Three lower bounds compared for a quartic single well

(a) A particle on the line has H = −d²/dx² + V with V = x⁴/2 + x (ħ²/2m = 1). E₀ is its lowest energy. Bound E₀ by a solvable potential, by a factorization and by Temple's inequality.
(b) As in (a), with V = x⁴/2 + 4x.

Bounds are rounded outwards (lower ones down, upper ones up). Gaps, percentages and ratios of misses come from the rounded numbers as printed.

(a) The harmonic potential V₀ = x² + x has levels eₙ = (2n + 1) − 1/4. Since
  V − V₀ + 1/2 = x⁴/2 − x² + 1/2 = (1/2)(x² − 1)² ≥ 0
min–max gives E₀ ≥ 3/4 − 1/2 = 1/4.

For real W(x), integrating ‖ψ′ + Wψ‖² by parts gives H = A†A + U, with A = d/dx + W and U = V + W′ − W². As A†A ≥ 0, E₀ ≥ inf U, and a number lies under U if the difference can be written with no negative term. With W = kx² + bx + a, U = (1/2 − k²)x⁴ − 2bkx³ − (2ak + b²)x² + (−2ab + 2k + 1)x + b − a², and inf U is largest near a = 0.407, b = 0.714 and k = −0.318. For W = −3x²/10 + 7x/10 + 2/5,
  W′ = 7/10 − 3x/5 and W² = 9x⁴/100 − 21x³/50 + x²/4 + 14x/25 + 4/25
  U = 41x⁴/100 + 21x³/50 − x²/4 − 4x/25 + 27/50
  U − 21/50 = 41x⁴/100 + 21x³/50 − x²/4 − 4x/25 + 3/25 = (x + 1)²[(1/3)(x − 3/5)² + 23x²/300] + x²/50 ≥ 0
so E₀ ≥ 21/50 = 0.42.

Let E₁ be the next level. The harmonic potential V₀ = 49x²/36 + 49x/54 has levels eₙ = (7/6)(2n + 1) − 49/324. Since
  V − V₀ + 17/16 = x⁴/2 − 49x²/36 + 5x/54 + 17/16 = (1/2)(x² − 17/12)² + (1/18)(x + 5/6)² + 53/2592 ≥ 0
min–max gives E₁ ≥ 1085/324 − 17/16 = 2963/1296 > 9/4. If E₁ ≥ ρ, then (H − E₀)(H − ρ) ≥ 0, so a state of mean energy η < ρ and variance σ² gives Temple's bounds η − σ²/(ρ − η) ≤ E₀ ≤ η.

For ψ = φ = e^(−3(x + 1/2)²/4), (H − 1)ψ = (x⁴/2 − 9x²/4 − 5x/4 − 1/16)φ. Averaging over the normalized φ², x is Gaussian with mean −1/2 and variance 1/3, so ⟨x⟩ = −1/2, ⟨x²⟩ = 7/12, ⟨x³⟩ = −5/8, ⟨x⁴⟩ = 43/48, ⟨x⁵⟩ = −41/32, ⟨x⁶⟩ = 1229/576 and ⟨x⁸⟩ = 46955/6912. Then
  (ψ, (H − 1)ψ) = ⟨x⁴/2 − 9x²/4 − 5x/4 − 1/16⟩ = 43/96 − 21/16 + 5/8 − 1/16 = −29/96
  ‖(H − 1)ψ‖² = ⟨x⁸/4 − 9x⁶/4 − 5x⁵/4 + 5x⁴ + 45x³/8 + 59x²/32 + 5x/32 + 1/256⟩ = 46955/27648 − 1229/256 + 205/128 + 215/48 − 225/64 + 413/384 − 5/64 + 1/256 = 12827/27648
so η = 1 − 29/96 = 67/96 and σ² = 12827/27648 − (29/96)² = 161/432. Thus E₀ ≥ 67/96 − (161/432)/(9/4 − 67/96) = 19645/42912 > 0.457.

So 0.457 ≤ E₀ ≤ 0.698, a gap of 20% of the zero-point energy (1.23). Numerically (uncertified) E₀ ≈ 0.6385. On the same scale the lower bounds 0.250, 0.420 and 0.457 miss it by 32%, 18% and 15%, and the upper by 4.8%. Here Temple's inequality comes 0.2185/0.1815 ≈ 1.2 times closer than the factorization.

(b) The harmonic potential V₀ = 25x²/16 + 125x/32 has levels eₙ = (5/4)(2n + 1) − 625/256. Since
  V − V₀ + 11/8 = x⁴/2 − 25x²/16 + 3x/32 + 11/8 = (1/2)(x² − 8/5)² + (3/80)(x + 5/4)² + 233/6400 ≥ 0
min–max gives E₀ ≥ −305/256 − 11/8 = −657/256.

With W = bx² + a, U = (1/2 − b²)x⁴ − 2abx² + (2b + 4)x − a², and inf U is largest near a = 0.839 and b = −0.707. For W = 4/5 − 7x²/10,
  W′ = −7x/5 and W² = 49x⁴/100 − 28x²/25 + 16/25
  U = x⁴/100 + 28x²/25 + 13x/5 − 16/25
  U + 11/5 = x⁴/100 + 28x²/25 + 13x/5 + 39/25 = (13/12)(x + 6/5)² + x⁴/100 + 11x²/300 ≥ 0
so E₀ ≥ −11/5 = −2.2.

The harmonic potential V₀ = 16x²/9 + 32x/9 has levels eₙ = (4/3)(2n + 1) − 16/9. Since
  V − V₀ + 9/4 = x⁴/2 − 16x²/9 + 4x/9 + 9/4 = (1/2)(x² − 2)² + (2/9)(x + 1)² + 1/36 ≥ 0
min–max gives E₁ ≥ 20/9 − 9/4 = −1/36 > −1/8.

For ψ = φ = e^(−(x + 1)²), (H + 2)ψ = (x⁴/2 − 4x² − 4x)φ. Averaging over the normalized φ², x is Gaussian with mean −1 and variance 1/4, so ⟨x⟩ = −1, ⟨x²⟩ = 5/4, ⟨x³⟩ = −7/4, ⟨x⁴⟩ = 43/16, ⟨x⁵⟩ = −71/16, ⟨x⁶⟩ = 499/64 and ⟨x⁸⟩ = 7193/256. Then
  (ψ, (H + 2)ψ) = ⟨x⁴/2 − 4x² − 4x⟩ = 43/32 − 5 + 4 = 11/32
  ‖(H + 2)ψ‖² = ⟨x⁸/4 − 4x⁶ − 4x⁵ + 16x⁴ + 32x³ + 16x²⟩ = 7193/1024 − 499/16 + 71/4 + 43 − 56 + 20 = 601/1024
so η = −2 + 11/32 = −53/32 and σ² = 601/1024 − (11/32)² = 15/32. Thus E₀ ≥ −53/32 − (15/32)/(−1/8 + 53/32) = −3077/1568 > −1.963.

So −1.963 ≤ E₀ ≤ −1.656, a gap of 15% of the zero-point energy (2.07). Numerically (uncertified) E₀ ≈ −1.7060. On the same scale the lower bounds −2.567, −2.200 and −1.963 miss it by 42%, 24% and 12%, and the upper by 2.4%. Here Temple's inequality comes 0.494/0.257 ≈ 1.9 times closer than the factorization.